Smearing bounds for a quantum plasma of three species

Point charges Z fill space on a rigid background of charge density −3/(4πr_s³), with Coulomb forces, in Hartree units. We bound the ground-state energy per particle, ε, at r_s = 0.06, 0.15, 1 and 6.

Species | Fixed share | Z | Mass | Statistics
A | 0.2 | 2 | 1 | Bose
B | 0.4 | 3 | 4 | Bose
C | 0.4 | 4 | 8 | Fermi, one flavour

Bounds are rounded outwards (lower ones down, upper ones up) unless marked ≈, and each species' trial energy is rounded up. Gaps come from the printed numbers.

Following Lieb and Narnhofer, smear each charge over a radius R, with a share Q(y) of it within yR. By Newton's theorem that lowers the repulsion, and with the self-energies Z²α/R added the electrostatic energy is positive. Here α = (1 + ∫₀¹Q²/y² dy)/2. The background costs ZβR²/(2r_s³) more, with β = ∫₀¹y² dQ. The best R = r_s∛(Zα/β) bounds the potential energy by −cZ^(5/3)/r_s, where c = (3/2)∛(α²β).

(a) The density ∝ (1 + 3y)(1 − y³)/y has Q = (5/8)y² + (5/4)y³ − (1/4)y⁵ − (5/8)y⁶, so Q²/y² = (25/64)y² + (25/16)y³ + (25/16)y⁴ − (5/16)y⁵ − (45/32)y⁶ − (25/16)y⁷ + (1/16)y⁸ + (5/16)y⁹ + (25/64)y¹⁰. Then 2α = 1 + 25/192 + 25/64 + 5/16 − 5/96 − 45/224 − 25/128 + 1/144 + 1/32 + 25/704 = 129397/88704, and β = 5/16 + 3/4 − 5/28 − 15/32 = 93/224. So ∛(α/β) = 1.207 and c ≤ 0.9068.

(b) The density ∝ y²(1 + 3y³)(1 − y) has Q = (8/3)y⁵ − (20/9)y⁶ + 5y⁸ − (40/9)y⁹, so Q²/y² = (64/9)y⁸ − (320/27)y⁹ + (400/81)y¹⁰ + (80/3)y¹¹ − (1240/27)y¹² + (1600/81)y¹³ + 25y¹⁴ − (400/9)y¹⁵ + (1600/81)y¹⁶. Then 2α = 1 + 64/81 − 32/27 + 400/891 + 20/9 − 1240/351 + 800/567 + 5/3 − 25/9 + 1600/1377 = 1661083/1378377, and β = 40/21 − 5/3 + 4 − 40/11 = 139/231. So ∛(α/β) = 1.000 and c ≤ 0.9035.

(c) The density ∝ (1 + 3y²)(1 − y)/y² has Q = (4/3)y − (2/3)y² + (4/3)y³ − y⁴, so Q²/y² = 16/9 − (16/9)y + 4y² − (40/9)y³ + (28/9)y⁴ − (8/3)y⁵ + y⁶. Then 2α = 1 + 16/9 − 8/9 + 4/3 − 10/9 + 28/45 − 4/9 + 1/7 = 766/315, and β = 4/9 − 1/3 + 4/5 − 2/3 = 11/45. So ∛(α/β) = 1.707 and c ≤ 1.0685.

The uniform ball has α = β = 3/5 and c = 9/10, the best of these. Here ⟨Z^(5/3)⟩ = 0.2 × 3.1748 + 0.4 × 6.2403 + 0.4 × 10.079 = 7.1627, which one radius for all would raise to ∛(⟨Z²⟩²⟨Z⟩) = ∛(10.8² × 3.2) = 7.2000. Ideal Fermi seas bound the kinetic energy by (0.4 × 0.054812)/r_s² ≈ 0.021925/r_s². From above, fermions take the best of a Fermi sea and a polarized determinant of Gaussians on a bcc lattice while bosons take a Bogoliubov state or a bcc crystal of Gaussians. The species are either mixed but independent, or apart in neutral domains, and the table has each one's energy per particle.

r_s | 0.06 | 0.15 | 1 | 6
ε ≥, uniform balls of one radius | −102.0 | −42.23 | −6.459 | −1.080
ε ≥, (a) | −102.2 | −42.33 | −6.474 | −1.082
ε ≥, (b) | −101.8 | −42.17 | −6.450 | −1.078
ε ≥, (c) | −121.5 | −50.05 | −7.632 | −1.275
ε ≥, uniform balls with R ∝ ∛Z | −101.4 | −42.01 | −6.425 | −1.074
A mixed | −7.2 (Bogoliubov) | −3.24 (Bogoliubov) | −0.680 (crystal) | −0.185 (crystal)
B mixed | −24.8 (Bogoliubov) | −13.31 (crystal) | −3.234 (crystal) | −0.617 (crystal)
C mixed | −68.7 (crystal) | −34.85 (crystal) | −6.417 (crystal) | −1.143 (crystal)
ε ≤, mixed | −38.8 | −19.91 | −3.996 | −0.741
A apart | −13.1 (Bogoliubov) | −6.01 (Bogoliubov) | −1.061 (Bogoliubov) | −0.329 (crystal)
B apart | −33.8 (Bogoliubov) | −15.36 (crystal) | −4.286 (crystal) | −0.843 (crystal)
C apart | −78.7 (crystal) | −41.96 (crystal) | −7.969 (crystal) | −1.432 (crystal)
ε ≤, apart | −47.6 | −24.13 | −5.114 | −0.975
best gap/(0.9⟨Z^(5/3)⟩/r_s) | 50% | 42% | 20% | 9.2%